Sums of squares for the gap of a 4-state chain with a matrix-product ground state

On an infinite chain with the states |0⟩, |1⟩, |2⟩, |3⟩, Ω has amplitudes ⋯A(s₁)A(s₂)⋯, where
A(0) = [[2,0], [0,2]]
A(1) = [[0,1], [−2,0]]
A(2) = [[0,2], [1,0]]
A(3) = [[1,0], [0,−1]]
In H = Σhᵢ, each h projects 2 adjacent sites on the kernel of their density matrix in Ω. Bound the bulk gap Δ.

All bounds are rounded outwards (lower ones down, upper ones up). The percentage width comes from the printed bounds, as does the percentage after “at least”, which is rounded down.

The entries of A(s₁)A(s₂) give the 2-site states that occur in Ω:
(1,1): 4|00⟩ + 2|03⟩ − 2|11⟩ + |12⟩ − 4|21⟩ + 2|22⟩ + 2|30⟩ + |33⟩
(1,2): 2|01⟩ + 4|02⟩ + 2|10⟩ − |13⟩ + 4|20⟩ − 2|23⟩ + |31⟩ + 2|32⟩
(2,1): −4|01⟩ + 2|02⟩ − 4|10⟩ − 2|13⟩ + 2|20⟩ + |23⟩ + 2|31⟩ − |32⟩
(2,2): 4|00⟩ − 2|03⟩ − 2|11⟩ − 4|12⟩ + |21⟩ + 2|22⟩ − 2|30⟩ + |33⟩
They span 4 of 16 dimensions. Products of length 1 span all 2×2 matrices and 2 sites have exactly 4 zero-energy states. So on any longer stretch those differ only by their end indices, and Ω is the infinite chain's only one. The range of h, split into the parts P that it does not mix, is the orthogonal complement, spanned by these orthogonal vectors (squared norms in brackets):
P₁: φ₁ = |03⟩ − |30⟩ (2); φ₂ = |11⟩ + |22⟩ (2); φ₃ = |00⟩ + |11⟩ − |22⟩ (3); φ₄ = |12⟩ + |21⟩ + 3|33⟩ (11); φ₅ = 5|03⟩ − 4|12⟩ + 4|21⟩ + 5|30⟩ (82); φ₆ = 22|00⟩ − 11|11⟩ + 36|12⟩ + 36|21⟩ + 11|22⟩ − 24|33⟩ (3894)
P₂: φ₇ = |01⟩ − |10⟩ (2); φ₈ = |02⟩ − |20⟩ (2); φ₉ = |13⟩ + |31⟩ (2); φ₁₀ = |23⟩ + |32⟩ (2); φ₁₁ = 2|01⟩ − |02⟩ + 2|10⟩ − 4|13⟩ − |20⟩ + 2|23⟩ + 4|31⟩ − 2|32⟩ (50); φ₁₂ = |01⟩ + 2|02⟩ + |10⟩ + 2|13⟩ + 2|20⟩ + 4|23⟩ − 2|31⟩ − 4|32⟩ (50)

The transfer map E(X) = ΣA(s)XA(s)ᵀ is [[5,5], [5,5]] on X₁₁,X₂₂ and 3 on X₁₂ (likewise transposed). From x(x − 3)²(x − 10) = 0 its top eigenvalue is λ = 10, with left eigenvector L = diag(1, 1) and right R = diag(1, 1). The next in modulus is 3, so the correlation length is 0.831.

Upper bound. Superpose, with phases zˣ = e^(ikx), the states in which site x has B in place of A, where B(0) = 2e₁₂, B(1) = −2e₂₂, B(2) = e₂₂, B(3) = e₁₂ in matrix units eᵢⱼ. A term of H feels only the copies with B under it, and each φ with N ≠ 0 contributes:
φ | N = ⟨φ|BA + zAB⟩ | tr(N†LNR)/‖φ‖²
φ₁ | −4e₁₂ | 8
φ₂ | 5e₂₁ | 25/2
φ₃ | 4e₁₂ + 3e₂₁ | 25/3
φ₄ | −3e₁₂ − 4e₂₁ | 25/11
φ₆ | 112e₁₂ − 177e₂₁ | 43873/3894
φ₇ | −4e₁₁ + 4e₂₂ | 16
φ₈ | 2e₁₁ − 2e₂₂ | 4
φ₉ | −2e₁₁ + 2e₂₂ | 4
φ₁₀ | e₁₁ − e₂₂ | 1
φ₁₁ | −20e₁₁ − 20e₂₂ | 16
The sum 4919/59, over λ²tr(LR) = 200, is the energy per site: 0.4169 at k = 0. Copies 0,1,2,3 sites apart overlap by 1/2, 3/20, 9/200, 27/2000, and the Fourier sum of all overlaps is the squared norm per site, 13/14. So Δ ≤ 0.449. The single mode Σₓe^(ikx)(Oₓ − ⟨O⟩)Ω with O = |0⟩⟨1| and k = 0 gives 0.716. Optimizing B on 1, 2, 3, 4 sites (12, 48, 192, 768 parameters, 4 s) gives Δ ≤ 0.4489, 0.4485, 0.4485, 0.4485 at k = 0.

A short certificate, checked exactly, is M = {h₁,h₂} + (3/10)h₁ + (3/10)h₂ ≥ 0, with h² = h. The anticommutators have total weight 1 at distance 1, as in H², and farther terms commute and have products ≥ 0. So the translates of M add up to at most H² − (2/5)H, and Δ ≥ 2/5.

Lower bounds. Let εₘ be the least nonzero level of m consecutive terms with open ends. Terms more than 1 apart commute, so their products are ≥ 0, and ‖h‖ ≤ 1. Squaring the block and adding its translates, as Knabe did, then gives Δ ≥ (mεₘ − 1)/(m − 1). Gosset and Mozgunov's weights j(m + 1 − j) on the terms give (25/21)(ε₄ − 1/5) at m = 4. More flexibly, a semidefinite program makes Σᵢⱼhᵢhⱼ/(m − |i − j|) − γΣhᵢ/m + Y⊗1 − 1⊗Y ≥ 0 on the block, where Y acts on the excited states of m − 1 terms, within each class of strings that they connect. Over all translates Y cancels and only distant products are missing, so H² ≥ γH and Δ ≥ γ.
m | largest matrix | εₘ ≥ | Knabe | Gosset–Mozgunov | unknowns in Y | γ | seconds
2 | 32 | 7/10 | 2/5 | 2/5 | 42 | 0.429 | 0.03
3 | 128 | 0.5929 | 0.389 | 0.406 | 930 | 0.4453 | 0.9
4 | 512 | 0.5428 | 0.3904 | 0.408 | – | not run | 0.3

What mattered at m = 3. Each version of that inequality is limited by a worst block state (uncertified), whose products at distance 0, 1, … add up to about the best γ, in units of its energy. With Y = 0 it has 25, 50, 25% of its energy on successive terms (averaged over degenerate states), whereas Y forces equal shares.
version | % of its energy in the leading parts of h | products by distance | γ
Y = 0 | P₁: 53, P₂: 47 | 1.000, −0.611, 0.001 | 0.389
no products beyond distance 1 | P₁: 52, P₂: 48 | 1.000, −0.558 | 0.4424
full | P₁: 51, P₂: 49 | 1.000, −0.555, 0.0003 | 0.4453
The best trial state puts 51, 49% of its energy in P₁, P₂ (averaged over 2 degenerate ones).

So 0.4453 ≤ Δ ≤ 0.4485, a width of 0.71% of the upper bound. The level ε₄ exceeds Δ by at least 21%. A ring of 7 sites has gap 0.448 (uncertified).